Making a bootstrap see the offset charge of a circuit of four Josephson junctions on three islands

Superconducting islands 1, 2 and 3 and the ground, 0, are joined by the junctions 1–3, 2–0, 2–3 (flux phase π) and 3–0. A junction of the default area, 1, has capacitance C and Josephson energy 2, in units of e²/2C. A further capacitance C joins 1–0. H = 4(n − g)ᵀc⁻¹(n − g) + V, where c is the capacitance matrix in units of C, nⱼ = −i ∂/∂φⱼ counts Cooper pairs, with no cut-off, the offset charges are g = (0.5, 0, 0.5), and
  V = −2 cos φ₂ − 2 cos φ₃ − 2 cos(φ₁ − φ₃) + 2 cos(φ₂ − φ₃).
Bound the ground energy E₀.

Bounds, including those on the charging energy, ε and the shift, are rounded outwards (lower ones down, upper ones up). Gaps and percentages come from the printed numbers.

Here c = [2, 0, −1; 0, 2, −1; −1, −1, 3], so the charging energy at g = 0 is 2.5n₁² + n₁n₂ + 2n₁n₃ + 2.5n₂² + 2n₂n₃ + 2n₃². With the offsets it is 2.5n₁² + n₁n₂ + 2n₁n₃ + 2.5n₂² + 2n₂n₃ + 2n₃² − 3.5n₁ − 1.5n₂ − 3n₃ + 1.625. With uⱼ = exp(iφⱼ), n − g has the same commutators as n, so squares alone can't prove more than the ground energy at g = 0. But charges are integers, which makes each of these products P nonnegative:
  n₁(n₁ − 1), n₂(n₂ − 1), n₃(n₃ − 1), (n₁ + n₂)(n₁ + n₂ − 1), (n₁ + n₃ − 1)(n₁ + n₃ − 2), (n₂ + n₃)(n₂ + n₃ − 1), (n₁ − n₃)(n₁ − n₃ − 1), (n₁ − n₂)(n₁ − n₂ − 1), (n₂ − n₃)(n₂ − n₃ + 1), (n₁ + n₂ + n₃ − 1)(n₁ + n₂ + n₃ − 2)

Subtracting
  0.8n₁(n₁ − 1)
leaves the charging energy 1.7n₁² + n₁n₂ + 2n₁n₃ + 2.5n₂² + 2n₂n₃ + 2n₃² − 2.7n₁ − 1.5n₂ − 3n₃ + 1.625, which is at least 0.2 for all real n. Its offset can only raise the energy, so E₀ ≥ 0.2 + min ε, where ε is the local energy of any exp F under 1.7n₁² + n₁n₂ + 2n₁n₃ + 2.5n₂² + 2n₂n₃ + 2n₃² + V. Take
  F = 0.4 cos φ₂ + 0.5 cos φ₃ + 0.5 cos(φ₁ − φ₃) − 0.4 cos(φ₂ − φ₃)
  ∂₁F = −0.5 sin(φ₁ − φ₃)
  ∂₂F = −0.4 sin φ₂ + 0.4 sin(φ₂ − φ₃)
  ∂₃F = −0.5 sin φ₃ + 0.5 sin(φ₁ − φ₃) − 0.4 sin(φ₂ − φ₃)
  ε = −0.8625 − 0.25 cos φ₁ − 0.8 cos φ₂ − 0.76 cos φ₃ − 1.15 cos(φ₁ − φ₃) + 0.1 cos(φ₁ − φ₂) + 0.2 cos 2φ₂ + 0.2 cos(φ₂ + φ₃) + 0.8 cos(φ₂ − φ₃) + 0.25 cos 2φ₃ − 0.1 cos(φ₁ + φ₂ − φ₃) + 0.25 cos(φ₁ − 2φ₃) + 0.1 cos(φ₁ − φ₂ − φ₃) − 0.24 cos(2φ₂ − φ₃) − 0.2 cos(φ₂ − 2φ₃) + 0.2125 cos(2φ₁ − 2φ₃) − 0.1 cos(φ₁ + φ₂ − 2φ₃) + 0.2 cos(2φ₂ − 2φ₃)
A sum of squares proves ε ≥ −2.76, so E₀ ≥ −2.56. On the charge states (0, 0, 0), (0, 0, 1), (0, 0, 2), (1, 0, −1), (1, 0, 0), (1, 0, 1),
  H = [1.625, −1, 0, −1, 0, 0; −1, 0.625, −1, 0, −1, 0; 0, −1, 3.625, 0, 0, −1; −1, 0, 0, 3.625, −1, 0; 0, −1, 0, −1, 0.625, −1; 0, 0, −1, 0, −1, 1.625],
and the vector (0.47, 1, 0.31, 0.31, 1, 0.47) gives E₀ ≤ −1.15.

Level L imposes ⟨O†O⟩ ≥ 0 on products of up to L of V's exponentials, or up to L − 1 and one charge, and ⟨O†PO⟩ ≥ 0 on products of up to L − 1. The duals are checked exactly. The gap is the distance to the best upper bound, relative to the shift E₀(g) − E₀(0) ≈ 0.0996.

L | free moments | lower bound without P | with P | gap | seconds
1 | 38 | −2.457 | −2.418 | 6.4 | 0.06
2 | 340 | −1.91124 | −1.81026 | 0.34 | 9

A trial state with all |nⱼ| ≤ 9 gives E₀ ≤ −1.776. At g = 0, the last bound without P and a similar trial state put E₀(0) in [−1.91124, −1.87565], so the shift lies in [0.0653, 0.1353]. At level 2 the heaviest term with P is about 0.90 O†PO, with P = n₁(n₁ − 1) and O ≈ 1 − 0.2u₁u₃⁻¹ − 0.2u₁⁻¹u₃, rounded to tenths and without any smaller terms.

kept at level 2 (selected cases) | lower bound | part of the full gain
no P | −1.91124 | 0%
only ⟨P⟩ ≥ 0 | −1.89762 | 13.5%
only single islands' P | −1.81289 | 97.4%
only P = n₁(n₁ − 1) | −1.81919 | 91.2%
only P = n₂(n₂ − 1) | −1.91124 | 0%
only P = n₃(n₃ − 1) | −1.88230 | 28.7%
only P = (n₁ + n₂)(n₁ + n₂ − 1) | −1.88738 | 23.6%
only P = (n₁ + n₃ − 1)(n₁ + n₃ − 2) | −1.91124 | 0%
only P = (n₂ + n₃)(n₂ + n₃ − 1) | −1.88230 | 28.7%
only P = (n₁ + n₂ + n₃ − 1)(n₁ + n₂ + n₃ − 2) | −1.91124 | 0%
everything | −1.81026 | 100%

The last optimum without P has ⟨n⟩ = g, and its least ⟨P⟩ is ⟨n₁(n₁ − 1)⟩ = −0.053, which no integer charge allows.

As the first offset varies, with the products P shifted to follow it:

g₁ | E₀, from level 2 and a trial state
0 | [−1.769, −1.708]
0.1 | [−1.782, −1.718]
0.2 | [−1.799, −1.739]
0.3 | [−1.810, −1.759]
0.4 | [−1.814, −1.771]